Building a superpotential for the Haken exciton potential in two dimensions, one function at a time

In the continuum in two dimensions, H = −½∇² + V(r) in atomic units, with V(r) = −(1 + 0.25(e^(−2r) + e^(−4r)))/r. Bound the lowest level E with m = 0 and with |m| = 2 by factorizing H. Errors are relative to the binding energy.

Bounds are rounded outwards (lower ones down, upper ones up). Errors come from the printed numbers, unless stated otherwise; those marked "under" are worst cases, rounded up.

For m = 0 and any φ(r), let A = d/dr − 1/(2r) + φ. On reduced radial functions H = ½A†A + L, where L = V + ½(φ′ + φ/r − φ²), so E ≥ inf L (Barta), as A†A ≥ 0. If the solution of Au = 0 has a finite norm and energy, it gives the upper bound ⟨L⟩. Maximizing inf L is a convex problem. Of 27 candidate terms, each step adds the one that does best and can be rounded and proved in interval arithmetic, with near ties going to the shorter formula. A few of the others, picked by rank, are compared with it, using unrounded and uncertified optima. The tables give each step's bounds, L at a few radii, and the time to round and prove the lower bound. Errors are measured from the middle of the node count's interval.

1. Alone, a constant leaves an error of 27%. Using 1/(1 + r) instead would make it 1.1 times as large, and using e^(−r) instead would make it 1.3 times as large. With φ = 3, L = 0.5/r − 4.5 − 0.25e^(−2r)/r − 0.25e^(−4r)/r ≥ −4.5, tightest at r = ∞. Here u = √r exp(−3r).
2. Adding 1/(1 + r) removes 99% of the error. That gain would be 98% as large with e^(−r), under 1% with r/(1 + r²) and under 1% with 1/r. With φ = 2.48 + 0.52/(1 + r), L = 0.24/r − 3.0752 + 0.26/(r(1 + r)) − 1.2896/(1 + r) − 0.3952/(1 + r)² − 0.25e^(−2r)/r − 0.25e^(−4r)/r ≥ −3.5428, tightest at r ≈ 0.30. Here u = √r (1 + r)^(−0.52) exp(−2.48r).
3. Adding r e^(−2r) removes 92% of the error. That gain would be 91% as large with e^(−r), 78% with r/√(1 + r²) and under 1% with 1/r. With φ = 2.557 + 0.4434/(1 + r) − 0.0955r e^(−2r), L = 0.2785/r − 3.2691245 + 0.2217/(r(1 + r)) − 1.1337738/(1 + r) − 0.32000178/(1 + r)² − 0.25e^(−2r)/r − 0.0955e^(−2r) + 0.3396935r e^(−2r) + 0.0423447r e^(−2r)/(1 + r) − 0.25e^(−4r)/r − 0.004560125r²e^(−4r) ≥ −3.53382, tightest at r ≈ 0.081 and 0.51.
4. Adding e^(−2r) removes 95% of the error. That gain would be 95% as large with r e^(−r). With φ = 2.611 + 0.3171/(1 + r) − 0.07268r e^(−2r) + 0.071926e^(−2r), φ′ = −0.3171/(1 + r)² + 0.07268(2r − 1)e^(−2r) − 0.143852e^(−2r) and L ≥ −3.533093, tightest at r ≈ 0.056, 0.29 and 0.90.

A validated node count gives −3.53305278 < E < −3.53305277.
step | lower | error | upper | error | L(0.02) | L(0.12) | L(0.29) | L(0.59) | L(1) | time
1 | −4.5 | 27% | −3.5249 | 0.23% | −3.05 | −3.26 | −3.53 | −3.82 | −4.04 | 10 ms
2 | −3.5428 | 0.28% | −3.533001 | 0.0015% | −3.5231 | −3.5351 | −3.5427 | −3.5289 | −3.4872 | 60 ms
3 | −3.53382 | 0.022% | −3.53305191 | 0.000024% | −3.52885 | −3.53361 | −3.53337 | −3.53370 | −3.52924 | 0.1 s
4 | −3.533093 | 0.0011% | −3.533052766 | under 4×10⁻⁷% | −3.532881 | −3.533066 | −3.533092 | −3.533038 | −3.533063 | 0.2 s

Refitting without one term multiplies the final unrounded error by 930 (a constant), 480 (1/(1 + r)), 110 (r e^(−2r)) and 20 (e^(−2r)). At step 3 the dual optimum (uncertified), the lowest-energy distribution that these terms can't rule out, puts probabilities 0.373 and 0.627 at r ≈ 0.0826 and 0.503. Its ⟨r⟩ ≈ 0.346 and ⟨V⟩ ≈ −7.69 compare with the true 0.352 and −7.69.

For |m| = 2, L = V + ½(φ′ + 5φ/r − φ²).

1. Alone, 1/(20 + r) leaves an error of 14%. Using e^(−0.05r) instead would make it 1.1 times as large, and using 1/√r instead would make it 1.7 times as large. With φ = 12/(20 + r), L = −1/r + 30/(r(20 + r)) − 78/(20 + r)² − 0.25e^(−2r)/r − 0.25e^(−4r)/r ≥ −0.0912, tightest at r ≈ 7.1. Here u = r^(5/2) (20 + r)⁻¹².
2. Adding r/(4 + r²) removes 76% of the error. That gain would be 95% as large with r e^(−0.5r). With φ = 13.5/(20 + r) − 0.79r/(4 + r²), L = −1/r + 33.75/(r(20 + r)) − 2.37/(4 + r²) − 97.875/(20 + r)² + 10.665r/((20 + r)(4 + r²)) + 0.47795r²/(4 + r²)² − 0.25e^(−2r)/r − 0.25e^(−4r)/r ≥ −0.0828, tightest at r ≈ 2.0 and 7.3. Here u = r^(5/2) (4 + r²)^(0.395) (20 + r)^(−27/2).
3. Adding r e^(−0.2r) removes 77% of the error. That gain would be 86% as large with e^(−0.05r). With φ = 17.7/(20 + r) − 1.03r/(4 + r²) − 0.0674r e^(−0.2r), φ′ = −17.7/(20 + r)² + 1.03(2 + r)(r − 2)/(4 + r²)² + 0.01348(r − 5)e^(−0.2r) and L ≥ −0.08071, tightest at r ≈ 8.0.

A validated node count gives −0.0800827 < E < −0.0800826.
step | lower | error | upper | error | L(2) | L(4.4) | L(7.1) | L(11) | L(20) | time
1 | −0.0912 | 14% | −0.0775 | 3.2% | 0.0183 | −0.0789 | −0.0911 | −0.0841 | −0.0612 | 30 ms
2 | −0.0828 | 3.4% | −0.07967 | 0.52% | −0.0827 | −0.0795 | −0.0828 | −0.0788 | −0.0605 | 90 ms
3 | −0.08071 | 0.78% | −0.080025 | 0.072% | −0.06759 | −0.08068 | −0.08071 | −0.08056 | −0.07386 | 0.1 s

At step 3 the dual optimum (uncertified), the lowest-energy distribution that these terms can't rule out, puts probabilities 0.322 and 0.678 at r ≈ 3.73 and 8.90. Its ⟨r⟩ ≈ 7.24 and ⟨V⟩ ≈ −0.163 compare with the true 7.49 and −0.160.

These factorizations alone put the excitation energy between 3.45234 and 3.45307.